Five strictly correlated electrons in a harmonic wire

On a continuous line, ρ is the density of oscillator levels of unit length, occupied by 1 in n = 0, 2 in n = 1 and 2 in n = 2. Pairs at distance d repel with w = 1/d. V is the least mean repulsion of any plan, a joint distribution of the five positions with density ρ.

Bounds on the repulsion are rounded outwards (lower ones down, upper ones up), but the terms of a sum to the nearest. Gaps come from the printed numbers.

Let N(x) be the mean number to the left of x. For falling, convex w, Seidl's plan is optimal (Colombo, De Pascale and Di Marino): draw t uniformly from (0, 1), and put the electrons where N(x) = t, t + 1, t + 2, t + 3 and t + 4. It keeps the count in every interval as steady as whole numbers allow. Here the electrons' territories meet at x = −1.32, −0.47, 0.47 and 1.32.

To bound its energy, cut t into K equal slices. Since w is convex, a pair's mean repulsion in a slice is at least w at its mean distance (Jensen), and at most the chord of w there, drawn across all distances that the positions' ranges allow (w at the least, if they are unbounded). For K = 5, with the chords from unrounded positions:
t | ranges of the positions | mean positions | repulsion ≥ | ≤
0 to 0.2 | −∞ to −2.06, −1.32 to −1.18, −0.47 to −0.27, 0.47 to 0.67, 1.32 to 1.47 | −2.342, −1.249, −0.369, 0.568, 1.392 | 0.915 + 0.507 + 0.344 + 0.268 + 1.136 + 0.550 + 0.379 + 1.067 + 0.568 + 1.214 ≥ 6.94 | 7.75
0.2 to 0.4 | −2.06 to −1.80, −1.18 to −1.02, −0.27 to −0.09, 0.67 to 0.86, 1.47 to 1.62 | −1.923, −1.101, −0.179, 0.765, 1.542 | 1.217 + 0.573 + 0.372 + 0.289 + 1.085 + 0.536 + 0.378 + 1.059 + 0.581 + 1.287 ≥ 7.37 | 7.63
0.4 to 0.6 | −1.80 to −1.62, −1.02 to −0.86, −0.09 to 0.09, 0.86 to 1.02, 1.62 to 1.80 | −1.71, −0.94, 0.00, 0.94, 1.71 | 1.299 + 0.585 + 0.377 + 0.292 + 1.064 + 0.532 + 0.377 + 1.064 + 0.585 + 1.299 ≥ 7.47 | 7.72
0.6 to 0.8 | −1.62 to −1.47, −0.86 to −0.67, 0.09 to 0.27, 1.02 to 1.18, 1.80 to 2.06 | −1.542, −0.765, 0.179, 1.101, 1.923 | 1.287 + 0.581 + 0.378 + 0.289 + 1.059 + 0.536 + 0.372 + 1.085 + 0.573 + 1.217 ≥ 7.37 | 7.63
0.8 to 1 | −1.47 to −1.32, −0.67 to −0.47, 0.27 to 0.47, 1.18 to 1.32, 2.06 to ∞ | −1.392, −0.568, 0.369, 1.249, 2.342 | 1.214 + 0.568 + 0.379 + 0.268 + 1.067 + 0.550 + 0.344 + 1.136 + 0.507 + 0.915 ≥ 6.94 | 7.75

Averaging over the slices, with the last upper bound standing for V in gap/V:
K | V ≥ | V ≤ | gap/V | time
1 | 7.17 | no bound | – | 0.02 s
2 | 7.19 | 10.35 | 44% | 0.03 s
5 | 7.218 | 7.696 | 6.6% | 0.06 s
20 | 7.237 | 7.279 | 0.58% | 0.2 s
100 | 7.2396 | 7.2432 | 0.050% | 1 s
500 | 7.23988 | 7.24029 | 0.0057% | 5 s

The dual certificate is the Kantorovich potential u, whose slope at x is the leftward force from the other electrons when one is at x. With u(−∞) = 0, uncertified and from unrounded positions:
x | ρ | N(x) | the others | u′ | u
−2.5 | 0.17 | 0.043 | −1.3, −0.4, 0.5, 1.4 | 1.09 | 1.93
−2 | 0.68 | 0.239 | −1.1, −0.2, 0.7, 1.5 | 1.92 | 2.67
−1.5 | 1.3 | 0.754 | −0.7, 0.2, 1.1, 2.0 | 2.18 | 3.76
−1 | 1.2 | 1.431 | −1.8, −0.1, 0.9, 1.6 | −0.11 | 4.26
−0.5 | 0.99 | 1.968 | −1.3, 0.4, 1.3, 2.6 | 0.15 | 4.23
0 | 1.1 | 2.500 | −1.7, −0.9, 0.9, 1.7 | 0.00 | 4.21
0.5 | 0.99 | 3.032 | −2.6, −1.3, −0.4, 1.3 | −0.15 | 4.23
1 | 1.2 | 3.569 | −1.6, −0.9, 0.1, 1.8 | 0.11 | 4.26
1.5 | 1.3 | 4.246 | −2.0, −1.1, −0.2, 0.7 | −2.18 | 3.76
2 | 0.68 | 4.761 | −1.5, −0.7, 0.2, 1.1 | −1.92 | 2.67
2.5 | 0.17 | 4.957 | −1.4, −0.5, 0.4, 1.3 | −1.09 | 1.93